Ground state of 25 particles with the Yukawa repulsion exp(−4r)/r in a hard-walled ball

25 identical classical particles are confined to the ball ρ ≤ 1 in 3 dimensions. Each of the 300 pairs adds v = exp(−4r)/r, with r the straight-line distance. Enclose the lowest energy E₀ over all configurations.

Bounds, including the cost of any other n, are rounded outwards (lower ones down, upper ones up). Gaps come from the printed bounds.

The tangent in r² at r = 1.44 gives v ≥ 0.0095846 − 0.003567r² (rounded outwards). All points lie in a ball of squared radius 1, so Σ_pairs r² ≤ 625, and E₀ ≥ 0.64.

The best of 600 numerical descents (point group O), with its particles grouped by ρ, and with distances and energies from the unrounded positions:
particles | ρ | nearest r | Σv within
1 | 0 | 1 | 0
24 | 1 | 0.721 | 4.646
Pairs between rows add 0.440. The total, verified and rounded up, gives E₀ ≤ 5.086.

Let K(x, x′) = Σ_m K_m(ρ, ρ′) P_m(cos γ), with Legendre polynomials of the angle γ at the centre. If each K_m is a positive semidefinite form in a few functions of ρ, then Σ_ij K, with i = j included, is a sum of squares. Subtracting it and sharing the one-body terms among the pairs gives E₀ ≥ 300 min [v − 2K(x, x′) + W(x) + W(x′)] with W = −K(x, x)/24. With functions adapted to the trial configuration above, a semidefinite program picks K at sampled positions, and the minimum is then bounded rigorously on small cells that cover all positions. Its dual, the relaxed optimum, is a pair distribution that no configuration need have. The table gives its (uncertified) particle count and mean ρ in zones cut midway between the rows above. Gaps are relative to 25a|v′(a)| = 7.53, with a = 0.721 the median nearest distance.
functions for m = 0, 1, … | relaxed optimum | lower bound | gap | seconds
3 1 1 1 | 0.01 at 0.23, 24.99 at 1 | 2.89 | 29% | 4.0
4 2 2 1 1 1 | 1 at ≈0, 24 at 1 | 4.594 | 6.5% | 4.2
5 3 2 2 2 1 1 1 | 1 at ≈0, 24 at 1 | 5.004 | 1.1% | 4.9
5 4 3 3 2 2 1 1 1 1 1 | 1 at ≈0, 24 at 1 | 5.005 | 1.1% | 5.3
6 4 4 3 3 3 3 2 2 1 1 1 1 | 1 at ≈0, 24 at 1 | 5.021 | 0.86% | 4.8

A harmonic costs nothing on a thin shell where its own sum vanishes. On the trial's largest row, the unrounded angles give Σ_ij P_m(cos γ) = 0, 0, 0, 0.19, 0, 0.66, 0, 56.17, 103.58, 18.63, 0, 11.1 for m = 1 to 12. Of the best kernel's gap of 0.065 (with shares from unrounded values), 18% is the trial's Σ_ij K, led by m = 4 (9%) and m = 6 (8%). Passing from sampled positions to whole cells loses 6%, and the rest is pairs above the minimum.

The number n of particles with ρ < 0.5 is 1 in the trial and 1 in the best kernel's relaxed optimum. Once n is fixed, pairs with two, one or no particles there can have separate minima. For n = 1 a new kernel gives 24 × 0.012728 + 276 × 0.017087 ≥ 5.021. One more kernel is made for n = 0 and one for n = 2 to 25 together (15 s in all), and each n takes the best bound from any kernel, the earlier ones included:
n | E, at least
0 | 5.197
1 | 5.021
2 | 5.208
3 | 5.470
4 to 25 | 5.743
Every ground state thus has n = 1, and any other n costs at least 0.11 more. In all, 5.021 ≤ E₀ ≤ 5.086, a gap of 0.86% against the tangent's 59%.